Exactly solvable pieces for the spin-1/2 Heisenberg model on the Shastry–Sutherland lattice with the diagonals of its squares, J = (1, 1, 1)

Spins 1/2 sit on the infinite Shastry–Sutherland lattice with the diagonals of its squares. Its 2D cell has four sites (A1 to A4), and A3(0,−1) is A3 shifted by (0,−1) cells. Each cell's 14 bonds form three symmetry classes:
class 1, J₁ = 1: A1–A3, A1–A3(0,−1), A1–A4, A1–A4(−1,0), A2–A3, A2–A3(1,0), A2–A4, A2–A4(0,1) (making a connected net)
class 2, J₂ = 1: A1–A2(−1,0), A3–A4(0,1) (making dimers)
class 3, J₃ = 1: A1–A2, A1–A2(−1,−1), A3–A4, A3–A4(−1,1) (diagonals, making chains)
H = Σ J Sᵢ·Sⱼ counts each bond once, with ħ = 1. Bound the ground-state energy per site, e.

Decimal bounds are rounded outwards (lower ones down, upper ones up). Gaps and percentages come from the printed numbers.

Let cₖ be the mean of ⟨S·S⟩ over class k. The classes have 2, 1/2 and 1 bonds per site, so e = 2c₁ + (1/2)c₂ + c₃. An operator inequality on a small piece, averaged over its symmetry copies, constrains c₁, c₂ and c₃ in any state. Minimizing e under such constraints gives a lower bound. A piece's sites are numbered as listed, and a sum of spins shares its letter with its quantum number.

Single bonds allow −3/4 ≤ c₁, c₂, c₃ ≤ 1/4, so e ≥ −21/8, with the optimum c = (−3/4, −3/4, −3/4).

Stars.
(a) On the seven-arm star {A1, A2, A3, A4, A2(−1,0), A3(0,−1), A4(−1,0), A2(−1,−1)}, K = S₂+…+S₈ and T = S₁+K give S₁·K = (1/2)T(T+1) − (1/2)K(K+1) − 3/8, with minimum −9/4 at (K, T) = (7/2, 3) (next −7/4 at (5/2, 2), then −5/4 at (3/2, 1)). Its bonds 1–3, 1–4, 1–6, 1–7 (class 1), 1–5 (class 2) and 1–2, 1–8 (class 3) give 4c₁ + c₂ + 2c₃ ≥ −9/4, which the last optimum's −21/4 violates.
By (a), e = (1/2)(4c₁ + c₂ + 2c₃) ≥ −9/8, now at c = (−3/8, −1/4, −1/4).

Simplices.
(b) On the triangle {A1, A3, A2(−1,0)}, T = S₁+S₂+S₃ gives S₁·S₂ + S₁·S₃ + S₂·S₃ = (1/2)T(T+1) − 9/8, with minimum −3/4 at T = 1/2 (next 3/4 at 3/2). Its bonds 1–2, 2–3 (class 1) and 1–3 (class 2) give 2c₁ + c₂ ≥ −3/4, which the last optimum's −1 violates.
(c) The triangle {A1, A2, A4} has the levels of (b). Its bonds 1–3, 2–3 (class 1) and 1–2 (class 3) give 2c₁ + c₃ ≥ −3/4, which the last optimum's −1 violates.
The new optimum also rests on a piece of an earlier kind.
(d) On the three-arm star {A1, A2, A2(−1,0), A2(−1,−1)}, K = S₂+S₃+S₄ and T = S₁+K give S₁·K = (1/2)T(T+1) − (1/2)K(K+1) − 3/8, with minimum −5/4 at (K, T) = (3/2, 1) (next −3/4 at (1/2, 0), then 1/4 at (1/2, 1)). Its bonds 1–3 (class 2) and 1–2, 1–4 (class 3) give c₂ + 2c₃ ≥ −5/4, which the last optimum's −3/4 satisfies.
By (d), (b) and (c), e = (1/6)(c₂ + 2c₃) + (1/3)(2c₁ + c₂) + (2/3)(2c₁ + c₃) ≥ −5/24 − 1/4 − 1/2 = −23/24, now at c = (−1/6, −5/12, −5/12).

Complete multipartite pieces gain nothing, as c = (−1/6, −5/12, −5/12) still satisfies all 4 inequalities kept for these pieces, which aren't listed here.

Pieces with weighted inner bonds.
(e) On the 5-site piece {A1, A2(−1,−1), A2, A3, A4}, K = S₃+S₄+S₅, L = S₂+K and T = S₁+L give 3S₁·L + S₃·S₄ + S₃·S₅ + S₄·S₅ = (3/2)T(T+1) − (3/2)L(L+1) + (1/2)K(K+1) − 9/4, with minimum −15/4 at (K, L, T) = (1/2, 1, 1/2) and (3/2, 2, 3/2) (next −9/4 at (3/2, 1, 1/2)). Its bonds 1–4, 1–5, 3–4, 3–5 (class 1) and 1–2, 1–3, 4–5 (class 3), counted with their weights, give 8c₁ + 7c₃ ≥ −15/4, which the last optimum's −17/4 violates.
(f) On the 8-site piece {A1, A2, A2(−1,0), A2(−1,−1), A3, A4, A3(0,−1), A4(−1,0)}, K = S₅+S₆, L = S₇+S₈, M = S₂+S₃+S₄+K+L and T = S₁+M give 2S₁·M + S₇·S₈ + S₅·S₆ = T(T+1) − M(M+1) + (1/2)L(L+1) + (1/2)K(K+1) − 9/4, with minimum −4 at (K, L, M, T) = (0, 0, 3/2, 1), (0, 1, 5/2, 2) and (1, 1, 7/2, 3) (next −3), up to swapping like groups of sites. Its bonds 1–5, 1–6, 1–7, 1–8 (class 1), 1–3 (class 2) and 1–2, 1–4, 5–6, 7–8 (class 3), counted with their weights, give 8c₁ + 2c₂ + 6c₃ ≥ −4, which the last optimum's −14/3 violates.
(g) On the 8-site piece {A1, A2, A3, A2(−1,0), A4, A3(0,−1), A4(−1,0), A2(−1,−1)}, K = S₃+S₄, L = S₅+S₆, M = S₇+S₈, N = S₂+K+L+M and T = S₁+N give 2S₁·N + S₇·S₈ + S₅·S₆ + S₃·S₄ = T(T+1) − N(N+1) + (1/2)M(M+1) + (1/2)L(L+1) + (1/2)K(K+1) − 3, with minimum −15/4 at (K, L, M, N, T) = (0, 0, 0, 1/2, 0), (0, 0, 1, 3/2, 1), (0, 1, 1, 5/2, 2) and (1, 1, 1, 7/2, 3) (next −11/4), up to swapping like groups of sites. Its bonds 1–3, 1–5, 1–6, 1–7, 3–4, 7–8 (class 1), 1–4, 5–6 (class 2) and 1–2, 1–8 (class 3), counted with their weights, give 10c₁ + 3c₂ + 4c₃ ≥ −15/4, which the last optimum's −55/12 violates.
By (e), (f) and (g), e = (1/26)(8c₁ + 7c₃) + (1/52)(8c₁ + 2c₂ + 6c₃) + (2/13)(10c₁ + 3c₂ + 4c₃) ≥ −15/104 − 1/13 − 15/26 = −83/104, now at c = (−3/26, −17/52, −21/52).

Trial states give upper bounds.
Put A2 and A4 down and A1 and A3 up in every cell. Then 4 of 8, 2 of 2 and 4 of 4 bonds are antiparallel, so c = (0, −1/4, −1/4) and e ≤ −3/8 = −0.375.
On each antiparallel bond, with i up and j down, now apply exp(−2iθ SˣᵢSʸⱼ), and write s = sin θ, u = cos θ. These gates commute, and a partner of spin S shortens a site's mean spin by u^(2S). Summing 2S over a site's partners gives m = 5. With g = uᵐ⁻¹, a gated bond's ⟨S·S⟩ is multiplied by gᵢgⱼ + s(gᵢ + gⱼ), and any other's by u^(2S) for each partner that its ends don't share:
  c₁ = (1/8)u⁴ − (1/8)u⁸ − (1/4)su⁴
  c₂ = −(1/4)u⁸ − (1/2)su⁴
  c₃ = −(1/4)u⁸ − (1/2)su⁴
At s = 0.25, c ≈ (−0.0416, −0.3030, −0.3030) and e ≤ −0.5377.
Or isolate the braced square {A1, A3, A4, A2(−1,0)}, repeated in every cell. Rotation-averaged ground states make all other bonds vanish. On {A1, A3, A4, A2(−1,0)}, K = S₃+S₄ and T = S₁+S₂+K give S₁·S₂ + S₁·K + S₂·K = (1/2)T(T+1) − (1/2)K(K+1) − 3/4, with minimum −7/4 at (K, T) = (1, 0). So e ≤ (−7/4)/4 = −7/16 = −0.4375.

Each row keeps the pieces above it, except in the last column. Gaps run from the exact fractions above to the −0.5377 of the gated state, relative to its magnitude.
pieces added | inequalities kept for these pieces (the strongest for each left side) | e ≥ | gap | e ≥ from these and single bonds
single bonds | 6 | −2.6250 | 388% | −2.6250
stars | 16 | −1.1250 | 109% | −1.1250
simplices | 2 | −0.9584 | 78% | −1.1250
complete multipartite pieces | 4 | −0.9584 | 78% | −1.5000
pieces with weighted inner bonds | 125 | −0.7981 | 48% | −0.7981
The last column also rests on:
  4c₁ ≥ −2, from equal weights on the square {A1, A2, A3, A4} (opposite corners first)
  3c₁ + c₂ + 2c₃ ≥ −5/2, from equal weights on the complete bipartite graph of 2 + 3 sites {A1, A3, A2, A4, A2(−1,0)}
  for simplices, e = (1/2)c₃ + (1/2)(2c₁ + c₂) + (1/2)(2c₁ + c₃) ≥ −3/8 − 3/8 − 3/8 = −9/8
  for complete multipartite pieces, e = (1/8)(4c₁) + (1/2)(3c₁ + c₂ + 2c₃) ≥ −1/4 − 5/4 = −3/2
Of the inequalities kept in all rows together, 138 aren't printed above, as no bound in the table needs them.

So −0.7981 ≤ e ≤ −0.5377. The gated state leaves slack 1.2962 in (e), 1.2432 in (f) and 1.2130 in (g). Multiplied by 1/26, 1/52 and 2/13, that is 19%, 9% and 72% of the gap of 0.2604. With e ≤ −0.5377, single bonds and the lettered inequalities force −0.500 ≤ c₁ ≤ 0.044; c₃ ≥ −0.586.

Varying J₂ alone also uses:
  5c₁ + 3c₂ + 6c₃ ≥ −4, from weights 3 (1–2, 1–3, 1–4, 1–5) and 1 (3–4, 3–5) on the 5-site piece {A1, A2(−1,−1), A3, A2, A2(−1,0)}
  10c₁ + c₂ + 4c₃ ≥ −13/4, from weights 2 (1–2, 1–3, 1–4, 1–5, 1–6, 1–7) and 1 (2–3, 4–5, 6–7) on the three-triangle windmill {A1, A2, A3, A4, A3(0,−1), A4(−1,0), A2(−1,−1)}
  16c₁ + 6c₃ ≥ −5, from weights 3 (1–2, 1–3, 1–4, 1–5, 1–6, 1–7) and 1 (2–3, 2–4, 5–6, 5–7) on the 7-site piece {A1, A2, A3, A4, A2(−1,−1), A3(0,−1), A4(−1,0)}
The bound is then a broken line:
J₂ | optimal c | e ≥
0 to 6/19 | (−25/128, −3/64, −5/16) | −45/64 − (3/128)J₂
6/19 to 18/19 | (−3/19, −1/4, −27/76) | −51/76 − (1/8)J₂
18/19 to 8/7 | (−3/26, −17/52, −21/52) | −33/52 − (17/104)J₂
8/7 to 27/20 | (−13/116, −39/116, −47/116) | −73/116 − (39/232)J₂
27/20 to 2 | (−1/14, −17/28, −17/56) | −25/56 − (17/56)J₂